Sum-rule bounds on the polarizability of nitryl fluoride

Nitryl fluoride, O₂NF, is planar (yz), with N–F in that order along the twofold axis z. It has N–O = 1.18 Å, N–F = 1.46 Å and ∠ONF = 112°. Ĥ is the Coulomb Hamiltonian of 10 electrons (22 more are frozen) in 10 orbitals: 4b₂² 2b₁² 8a₁² 5b₂² 1a₂² of Hartree–Fock (RHF) in aug-cc-pVDZ, and the 5 virtual combinations spanning their coupled response to an electric field along z. Its rounded integrals define a finite-basis problem, not the continuum one. Energies are in Eh, with totals counted from E(RHF) = −303.458 Eh. The Fock levels are 4b₂ −0.717 (84% on F), 2b₁ −0.689 (81% on F), 8a₁ −0.589 (67% on O), 5b₂ −0.572 (93% on O), 1a₂ −0.541 (100% on O), v₁ 0.162, v₂ 0.342, v₃ 0.588, v₄ 0.715 and v₅ 0.864. Percentages are uncertified weights of orbitals on sets of like atoms and, below, of vectors in excitations i → a of the RHF determinant (only the largest are listed).

ψ is the lowest of 4956 ¹A₁ states (in C₂v). An excited state n, at ω above it, has strength s = |⟨n|Z|ψ⟩|², where Z sums the electrons' coordinates. Bound α_zz = 2Σs/ω in atomic units, from the sums m_k = Σsωᵏ, which are expectation values in ψ, and a sharp floor under ω. Bounds are rounded outwards. Widths are taken from the printed bounds; other table entries, intermediate steps and diagnostics use unrounded values.

Z takes ψ into 4955 excited ¹A₁ states, as 49% 8a₁ → v₁, 15% 2b₁ → v₂ and 12% 5b₂ → v₄. The lowest (94% 8a₁ → v₁) has ω ≥ Δ = 0.493. Both ψ and Δ come from an untimed diagonalization, and are then verified. The sums are m₀ = 5.94469, m₁ = 4.40276, m₂ = 3.67111 and m₃ = 3.41946. Putting every ω at Δ gives Unsöld's α_zz ≤ 2m₀/Δ = 11.889/0.493 ≈ 24.2. The mean is a₁ = m₁/m₀ = 0.74062, so by convexity α_zz ≥ 11.889/0.74062 ≈ 16.0. With the variance b₁² = m₂/m₀ − a₁² ≈ 0.06903, the worst case is a 2×2 matrix with elements a₁, b₁ and a* that has one level at Δ. That needs a* = 0.493 + 0.06903/(0.74062 − 0.493) ≈ 0.7718, so α_zz ≤ 11.889/(0.74062 − 0.06903/0.7718) ≈ 18.3. From m₃ the true element is a₂ ≈ 0.9666, and 11.889/(0.74062 − 0.06903/0.9666) ≈ 17.76 is a lower bound again. In general the sums through m_2k fix k Lanczos steps, and α_zz = 2m₀/(a₁ − b₁²/(a₂ − b₂²/…)). As the derivatives of 1/ω alternate in sign, this is too low when cut off after a_k (Gauss), and too high when closed by the a* that puts a pole at Δ (Radau):
k | a_k | b_k | a* | α_zz ≥ | ≤ | width/middle
1 | 0.7406 | 0.2627 | 0.7718 | 16.0 | 18.3 | 13%
2 | 0.9666 | 0.3893 | 1.270 | 17.76 | 18.04 | 1.6%
3 | 1.817 | 0.6746 | 1.325 | 17.946 | 17.995 | 0.27%
4 | 2.173 | 1.108 | 1.939 | 17.973 | 17.987 | 0.078%
5 | 2.748 | 1.273 | 2.496 | 17.9814 | 17.9852 | 0.021%

The 5 steps take 120 ms. At k = 2, Gauss puts the rounded strengths 4.147 at 0.568 and 1.798 at 1.140, and Radau 2.816 at 0.493, 2.917 at 0.920 and 0.212 at 1.565. The uncertified spectrum's main lines are 2.49 at 0.493 (94% 8a₁ → v₁), 1.18 at 0.681 (90% 2b₁ → v₂) and 0.824 at 0.971 (62% 5b₂ → v₄). Radau's pole at Δ gives 63% of its bound, and the real level 56% of α_zz. The upper side has 19% of the unrounded slack. The oscillator strengths sum to 2m₁ = 8.81, against 10 active electrons.

For comparison, coupled Hartree–Fock with all electrons and all of aug-cc-pVDZ gives α_zz = 23.2 (uncertified). At a frequency ν < 0.493, 2/ω becomes 1/(ω − ν) + 1/(ω + ν). At k = 5, the ν² coefficient of α_zz lies in [53.05, 53.28], and α_zz(ν) in:
ν | k = 1 | k = 2 | k = 5
0.15 | [16.7, 19.7] | [18.91, 19.38] | [19.279, 19.290]
0.3 | [19.2, 26.3] | [23.6, 25.6] | [25.07, 25.18]
0.44 | [24.8, 69.6] | [40.3, 64.7] | [56.2, 61.1]